Twisting H₆⁵⁺

In shape I: Nucleus 1 (charge 1) is at (0,0,1.4); nucleus 2 (charge 1) is at (0,0,−1.4); nuclei 3,4 (charge 1) are at height z = 2.52, 2.8 from the z axis, at azimuths 0° and 180°; nuclei 5,6 (charge 1) are at height z = −2.52, 2.8 from the z axis, at azimuths 0° and 180°. They are held fixed. The last azimuths are increased by 30° in II, 60° in III and 90° in IV. An electron in ℝ³ has H = −½Δ − Σ Zᵢ/rᵢ in atomic units, Zᵢ being the 6 charges and rᵢ its distances to them. How do I, II, III and IV rank by the ground energy E, and by E + U with the nuclear repulsion U?

Bounds are rounded outwards (lower ones down, upper ones up). Differences and the percentage come from the printed bounds.

First, each one's point group, its repulsion, and the upper bound from an atomic orbital exp(−Zᵢrᵢ) on the best site:
I (D₂h): U = 1/2.8 + 4/√9.0944 + 4/√23.2064 + 2/5.04 + 2/5.6 + 2/√56.7616 is in [3.533308, 3.533309]. Site 1 feels the potential 1/2.8 + 2/3.02 + 2/4.82 ≈ 1.43, and gives E ≤ −1.92.
II (D₂): U = 1/2.8 + 4/√9.0944 + 4/√23.2064 + 2/5.244266 + 2/5.6 + 2/7.393300 is in [3.522905, 3.522906]. Site 1 is as in I.
III (D₂): U = 1/2.8 + 4/√9.0944 + 4/√23.2064 + 2/5.6 + 2/√33.2416 + 2/√48.9216 is in [3.503852, 3.503853]. Site 1 is as in I.
IV (D₂d): U = 1/2.8 + 4/√9.0944 + 4/√23.2064 + 2/5.6 + 4/√41.0816 is in [3.495095, 3.495096]. Site 1 is as in I.

By Lieb's monotonicity theorem, E can't fall if none of the 15 distances shrinks. No matching of equal nuclei does that for any two of I, II, III and IV.

Write E = −k²/2. Relative to −½Δ + k²/2, each k/rᵢ has the eigenvalue 1/n on the nth shell of Sturmians (hydrogen orbitals with exponent k) about its site. Raising these to 1/(N+1) past shell N can only strengthen the attraction, and dropping them only weaken it, so finite matrices enclose E (Birman–Schwinger). The table has these enclosures, and how many of the 6 pairs they order.
N | I | II | III | IV | by E | by E+U | time
2 | [−3.57, −1.04] | [−3.57, −1.04] | [−3.57, −1.04] | [−3.57, −1.04] | 0 | 0 | 40 ms
4 | [−2.23, −1.62] | [−2.23, −1.62] | [−2.23, −1.62] | [−2.23, −1.62] | 0 | 0 | 30 ms
6 | [−2.07, −1.94] | [−2.07, −1.94] | [−2.07, −1.94] | [−2.07, −1.93] | 0 | 0 | 70 ms
8 | [−2.038, −1.995] | [−2.038, −1.995] | [−2.037, −1.994] | [−2.036, −1.994] | 0 | 0 | 0.2 s
12 | [−2.027, −2.014] | [−2.027, −2.014] | [−2.025, −2.012] | [−2.025, −2.012] | 0 | 4 | 1.4 s

N = 12 leaves open I/II, I/III, I/IV, II/III, II/IV, III/IV in E, and I/II, III/IV in E + U. The ground state is invariant under its point group, and the same shells give a floor ρ under the second invariant level. So an invariant Gaussian trial function with variance σ² has Temple's E ≥ ⟨H⟩ − σ²/(ρ − ⟨H⟩).
I: 142 functions (5.4 s) give E ≤ ⟨H⟩ ≤ −2.0221391 and σ² ≤ 2.66×10⁻⁵; with ρ = −1.53, E(I) ≥ −2.0221391 − 2.66×10⁻⁵/0.4921391 ≥ −2.022194.
II: 182 functions (5.8 s) give E ≤ ⟨H⟩ ≤ −2.0215477 and σ² ≤ 2.47×10⁻⁵; with ρ = −1.52, E(II) ≥ −2.0215477 − 2.47×10⁻⁵/0.5015477 ≥ −2.021597.
III: 182 functions (5.9 s) give E ≤ ⟨H⟩ ≤ −2.0204473 and σ² ≤ 2.24×10⁻⁵; with ρ = −1.5, E(III) ≥ −2.0204473 − 2.24×10⁻⁵/0.5204473 ≥ −2.020491.
IV: 142 functions (5.2 s) give E ≤ ⟨H⟩ ≤ −2.0199329 and σ² ≤ 2.20×10⁻⁵; with ρ = −1.5, E(IV) ≥ −2.0199329 − 2.20×10⁻⁵/0.5199329 ≥ −2.019976.

With the best bounds above, the differences in E are II − I in [0.00054, 0.00065], III − II in [0.001056, 0.001150] and IV − III in [0.000471, 0.000559]. So I < II < III < IV. The widest enclosure is 2.5% of the least difference between I and IV, 0.0021631. The differences in E + U are III − IV in [0.008197, 0.008287], II − III in [0.017902, 0.017998] and I − II in [0.00975, 0.00987]. So IV < III < II < I.